Single positivity conditions for spinless fermions on two triangles that share a side

The c are fermion operators, and n = c†c. There are N particles. Enclose the lowest eigenvalue E₀ of
  H = 8n₁n₂ + 4n₁n₃ + 4n₂n₃ + 8n₂n₄ + 4n₃n₄ − (c†₁c₂ − c†₁c₃ − c†₂c₃ + c†₂c₄ − c†₃c₄ + h.c.); N = 2

Bounds are rounded outwards (lower ones down, upper ones up). Percentages come from the rounded numbers as printed.

H is unchanged by complex conjugation and the site permutation (1 4). Average the ground state over the group that these generate, and write ≃ between operators that then have equal means. Then H ≃ −4c†₁c₂ + 4c†₁c₃ + 2c†₂c₃ + 16n₁n₂ + 8n₁n₃ + 4n₂n₃. The aim is to write this as a constant plus positive multiples of operators P with ⟨P⟩ ≥ 0. Below, |A|² is A†A. The standard conditions D, Q and G are A†A for A made of cc, c†c† and c†c, while T1 and T2 are A†A + AA† for ccc and c†cc.

With inequalities on single sites and bonds, the operators are
  P₁ = n₁n₂ (D)
  P₂ = (1 − n₁)(1 − n₂) = 1 − n₁ − n₂ + n₁n₂ (Q)
  P₃ = |n₁(1 − n₂) − c†₁c₂|² = n₁ + n₂ − 2n₁n₂ − (c†₁c₂ + h.c.) ≃ n₁ + n₂ − 2c†₁c₂ − 2n₁n₂
  P₄ = n₁n₃ (D)
  P₅ = (1 − n₁)(1 − n₃) = 1 − n₁ − n₃ + n₁n₃ (Q)
  P₆ = |n₁(1 − n₃) + c†₁c₃|² = n₁ + n₃ − 2n₁n₃ + (c†₁c₃ + h.c.) ≃ n₁ + n₃ + 2c†₁c₃ − 2n₁n₃
  P₇ = n₂n₃ (D)
  P₈ = (1 − n₂)(1 − n₃) = 1 − n₂ − n₃ + n₂n₃ (Q)
  P₉ = |n₂(1 − n₃) + c†₂c₃|² = n₂ + n₃ − 2n₂n₃ + (c†₂c₃ + h.c.) ≃ n₂ + n₃ + 2c†₂c₃ − 2n₂n₃
Then H ≃ 18P₁ + 2P₂ + 2P₃ + 10P₄ + 2P₅ + 2P₆ + 5P₇ + P₈ + P₉ − 5, so E₀ ≥ −5.

Allowing triangles too, the new operators are
  P₁₀ = Σn − 2 ≃ −2 + 2n₁ + n₂ + n₃ (mean 0)
  P₁₁ = |c₁ − 2c₂ + 2c₃|² = n₁ + 4n₂ + 4n₃ − (2c†₁c₂ − 2c†₁c₃ + 4c†₂c₃ + h.c.) ≃ n₁ + 4n₂ + 4n₃ − 4c†₁c₂ + 4c†₁c₃ − 8c†₂c₃
  P₁₂ = |2c†₁ + c†₂ − c†₃|² = 6 − 4n₁ − n₂ − n₃ − (2c†₁c₂ − 2c†₁c₃ − c†₂c₃ + h.c.) ≃ 6 − 4n₁ − n₂ − n₃ − 4c†₁c₂ + 4c†₁c₃ + 2c†₂c₃
  P₁₃ = n₁n₂n₃ + (1 − n₁)(1 − n₂)(1 − n₃) = 1 − n₁ − n₂ − n₃ + n₁n₂ + n₁n₃ + n₂n₃ (T1)
Then 5H ≃ 40P₁ + 10P₉ + 25P₁₀ + 2P₁₁ + 3P₁₂ + 40P₁₃ − 8, so E₀ ≥ −8/5 = −1.6.

Allowing sums of pairs on triangles too, the new operators are
  P₁₄ = |n₁(1 − n₂) − 3c†₁c₂|² = n₁ + 9n₂ − 10n₁n₂ − (3c†₁c₂ + h.c.) ≃ n₁ + 9n₂ − 6c†₁c₂ − 10n₁n₂
  P₁₅ = |n₁(1 − n₃) + 3c†₁c₃|² = n₁ + 9n₃ − 10n₁n₃ + (3c†₁c₃ + h.c.) ≃ n₁ + 9n₃ + 6c†₁c₃ − 10n₁n₃
  P₁₆ = |2c†₁c†₂ + c†₁c†₃ + c†₂c†₃|² = 6 − 5n₁ − 5n₂ − 2n₃ + 4n₁n₂ + n₁n₃ + n₂n₃ − (c†₁c₂ − 2c†₁c₃ + 2c†₂c₃ − 2n₁c†₂c₃ + 2n₂c†₁c₃ − n₃c†₁c₂ + h.c.) ≃ 6 − 5n₁ − 5n₂ − 2n₃ − 2c†₁c₂ + 4c†₁c₃ − 4c†₂c₃ + 4n₁n₂ + n₁n₃ + n₂n₃ + 4n₁c†₂c₃ − 4n₂c†₁c₃ + 2n₃c†₁c₂ (Q)
  P₁₇ = |2c₂c₁ + c₃c₁ − 2c₃c₂|² = 4n₁n₂ + n₁n₃ + 4n₂n₃ + (2n₁c†₂c₃ + 4n₂c†₁c₃ − 2n₃c†₁c₂ + h.c.) ≃ 4n₁n₂ + n₁n₃ + 4n₂n₃ + 4n₁c†₂c₃ + 8n₂c†₁c₃ − 4n₃c†₁c₂ (D)
  P₁₈ = |2c₂c₁ − c₃c₁ − c₃c₂|² = 4n₁n₂ + n₁n₃ + n₂n₃ − (2n₁c†₂c₃ − 2n₂c†₁c₃ − n₃c†₁c₂ + h.c.) ≃ 4n₁n₂ + n₁n₃ + n₂n₃ − 4n₁c†₂c₃ + 4n₂c†₁c₃ + 2n₃c†₁c₂ (D)
  P₁₉ = |2c₂c₁ − 2c₃c₁ + c₃c₂|² = 4n₁n₂ + 4n₁n₃ + n₂n₃ − (4n₁c†₂c₃ + 2n₂c†₁c₃ + 2n₃c†₁c₂ + h.c.) ≃ 4n₁n₂ + 4n₁n₃ + n₂n₃ − 8n₁c†₂c₃ − 4n₂c†₁c₃ − 4n₃c†₁c₂ (D)
Then 64H ≃ 392P₁ + 138P₉ + 320P₁₀ + 16P₁₂ + 370P₁₃ + 17P₁₄ + 2P₁₅ + 45P₁₆ + 18P₁₇ + 27P₁₈ + 18P₁₉ − 96, so E₀ ≥ −3/2 = −1.5.

For an upper bound, fill the orthogonal orbitals (−1, 0, 0, 1) and (4, 1, −2, 4). Then γᵢⱼ = ⟨c†ᵢcⱼ⟩ is the sum of vᵢvⱼ/|v|² over the orbitals v, so γ₁₁ = γ₄₄ = 69/74, γ₂₂ = 1/37, γ₃₃ = γ₁₂ = γ₂₄ = 4/37, γ₁₃ = γ₃₄ = −8/37, γ₂₃ = −2/37. By Wick's theorem, ⟨nᵢnⱼ⟩ = γᵢᵢγⱼⱼ − γᵢⱼ², so ⟨n₁n₂⟩ = ⟨n₂n₄⟩ = 1/74, ⟨n₁n₃⟩ = ⟨n₃n₄⟩ = 2/37, ⟨n₂n₃⟩ = 0. This gives −4·(4/37) + 4·(−8/37) + 2·(−2/37) = −52/37 from the hopping and 16·(1/74) + 8·(2/37) = 24/37 from the interaction. So ⟨H⟩ = −28/37 ≤ −0.7567.

Hence −1.5 ≤ E₀ ≤ −0.7567, a gap of 53% of the energy that the trial state gains by hopping (1.405). Numerically (uncertified) E₀ ≈ −0.7623, so the lower bound has over 99% of the slack.